Ground-state bootstrap of three planar rotors with nematic coupling

The angles φⱼ have period 2π, and nⱼ = −i ∂/∂φⱼ has no cut-off. H = 2n₁² + n₂² + n₃² + V, with
  V = −6 cos φ₁ − 6 cos φ₂ − 6 cos φ₃ − cos(2φ₁ − 2φ₃) − cos(2φ₁ − 2φ₂) − cos(2φ₂ − 2φ₃).
Bound the ground energy E₀ on both sides.

Bounds, including derived ones, are rounded outwards (lower ones down, upper ones up). Gaps and growth factors come from the printed numbers.

The ground state is invariant under (φ₁, φ₂, φ₃) → (−φ₁, −φ₂, −φ₃) and (φ₂, φ₃) → (φ₃, φ₂). For an angle θ, write i[H, θ] = 2κm with [θ, m] = i, and V′ = i[m, V]. The stationarity of m sin tθ is the recursion 2κt⟨m cos tθ m⟩ = ⟨V′ sin tθ⟩ − ½κt³⟨cos tθ⟩. For instance, at t = 1:
  θ = 2φ₁ − 2φ₃: κ = 12, m = (2n₁ − n₃)/6, V′ = (6 sin φ₁ − 3 sin φ₃ + 3 sin(2φ₁ − 2φ₃) + 2 sin(2φ₁ − 2φ₂) + sin(2φ₂ − 2φ₃))/3
    ⟨m cos θ m⟩ = (3 + 3⟨cos(2φ₁ − φ₃)⟩ + 6⟨cos(φ₁ − 2φ₃)⟩ − 36⟨cos(2φ₁ − 2φ₃)⟩ + ⟨cos(2φ₁ − 2φ₂)⟩ + 2⟨cos(2φ₂ − 2φ₃)⟩ − 6⟨cos(3φ₁ − 2φ₃)⟩ − 3⟨cos(2φ₁ − 3φ₃)⟩ − 3⟨cos(4φ₁ − 4φ₃)⟩ − 2⟨cos(4φ₁ − 2φ₂ − 2φ₃)⟩ − ⟨cos(2φ₁ + 2φ₂ − 4φ₃)⟩)/144
  θ = φ₁: κ = 2, m = n₁, V′ = 6 sin φ₁ + 2 sin(2φ₁ − 2φ₃) + 2 sin(2φ₁ − 2φ₂)
    ⟨m cos θ m⟩ = 0.75 − 0.25⟨cos φ₁⟩ − 0.75⟨cos 2φ₁⟩ + 0.25⟨cos(φ₁ − 2φ₃)⟩ + 0.25⟨cos(φ₁ − 2φ₂)⟩ − 0.25⟨cos(3φ₁ − 2φ₃)⟩ − 0.25⟨cos(3φ₁ − 2φ₂)⟩

For a real periodic F, H is the local energy ε = (H exp F)/exp F plus a positive form in the operators ∂ⱼ − ∂ⱼF. Take
  F = 1.1 cos φ₁ + 1.73 cos φ₂ + 1.73 cos φ₃ + 0.06 cos(2φ₁ − 2φ₃) + 0.06 cos(2φ₁ − 2φ₂) + 0.08 cos(2φ₂ − 2φ₃)
  ∂₁F = −1.1 sin φ₁ − 0.12 sin(2φ₁ − 2φ₃) − 0.12 sin(2φ₁ − 2φ₂)
  ∂₂F = −1.73 sin φ₂ + 0.12 sin(2φ₁ − 2φ₂) − 0.16 sin(2φ₂ − 2φ₃)
  ∂₃F = −1.73 sin φ₃ + 0.12 sin(2φ₁ − 2φ₃) + 0.16 sin(2φ₂ − 2φ₃)
  ε = −4.2717 − 3.8 cos φ₁ − 4.27 cos φ₂ − 4.27 cos φ₃ + 1.21 cos 2φ₁ + 1.49645 cos 2φ₂ + 1.49645 cos 2φ₃ − 0.2076 cos(2φ₁ − φ₃) − 0.2076 cos(2φ₁ − φ₂) − 0.264 cos(φ₁ − 2φ₃) − 0.264 cos(φ₁ − 2φ₂) − 0.2768 cos(2φ₂ − φ₃) − 0.2768 cos(φ₂ − 2φ₃) − 0.2992 cos(2φ₁ − 2φ₃) − 0.2992 cos(2φ₁ − 2φ₂) − 0.3888 cos(2φ₂ − 2φ₃) + 0.264 cos(3φ₁ − 2φ₃) + 0.264 cos(3φ₁ − 2φ₂) + 0.2076 cos(2φ₁ − 3φ₃) + 0.2076 cos(2φ₁ − 3φ₂) + 0.2768 cos(3φ₂ − 2φ₃) + 0.2768 cos(2φ₂ − 3φ₃) + 0.0216 cos(4φ₁ − 4φ₃) + 0.0288 cos(4φ₁ − 2φ₂ − 2φ₃) + 0.0216 cos(4φ₁ − 4φ₂) + 0.0192 cos(2φ₁ + 2φ₂ − 4φ₃) + 0.0192 cos(2φ₁ − 4φ₂ + 2φ₃) + 0.0256 cos(4φ₂ − 4φ₃)
A sum of squares proves ε ≥ −13.96, so E₀ ≥ −13.96.

At level L, an operator O combines products of up to L of V's exponentials, and of up to L − 1 with one nⱼ. Every state has ⟨O†O⟩ ≥ 0, and the ground state is stationary and has ⟨O†[H, O]⟩ ≥ 0 too. The least and greatest ⟨H⟩ that they allow bound E₀, by exactly checked semidefinite duals. The gap is from the lower bound to the best trial energy, relative to the zero-point energy, E₀ − min V ≈ 7.74.

L | operators | lower, from ⟨O†O⟩ alone | lower | upper | gap | seconds
1 | 16 | −14.23 | −13.97 | none | 0.092 | 0.1
2 | 118 | −13.2609 | −13.2587 | −12.48 | 3.4×10⁻⁴ | 30

Trial states give E₀ ≤ −13.188 (a product state) and E₀ ≤ −13.2561 (all |nⱼ| ≤ 9). With constraints left out at level 2:

restriction | lower | distance from the best trial energy grows by
only multiples of one term's angle | −13.269 | ×5.0
no product of two exponentials | −13.304 | ×18
no new operator uses 2φ₁ − 2φ₃ or 2φ₁ − 2φ₂ | −13.2644 | ×3.2

The constraints bound other means too. The last two columns are uncertified.

mean of | certified at level 2, with ⟨H⟩ ≤ the trial energy | an optimum of ⟨O†O⟩ ≥ 0 at level 1 | product state
cos(2φ₁ − 2φ₂) | [0.33109, 0.33208] | 0.47 | 0.29
cos(2φ₂ − 2φ₃) | [0.41111, 0.41209] | 0.53 | 0.37
cos φ₁ | [0.8254, 0.8281] | 0.82 | 0.83
cos φ₂ | [0.87841, 0.87909] | 0.87 | 0.88

O = −0.2 sin φ₁ − sin φ₂ − sin φ₃ has zero mean, ⟨O[H, O]⟩ ≤ 1.659 and ⟨O²⟩ ≥ 0.471, so E₁ − E₀ ≤ 3.523 (diagonalization gives 3.402). The harmonic approximation min V + ½Σω, with min V ≈ −21 and ω ≈ 3.73, 6, 7.88, gives −12.195, which is provably too high.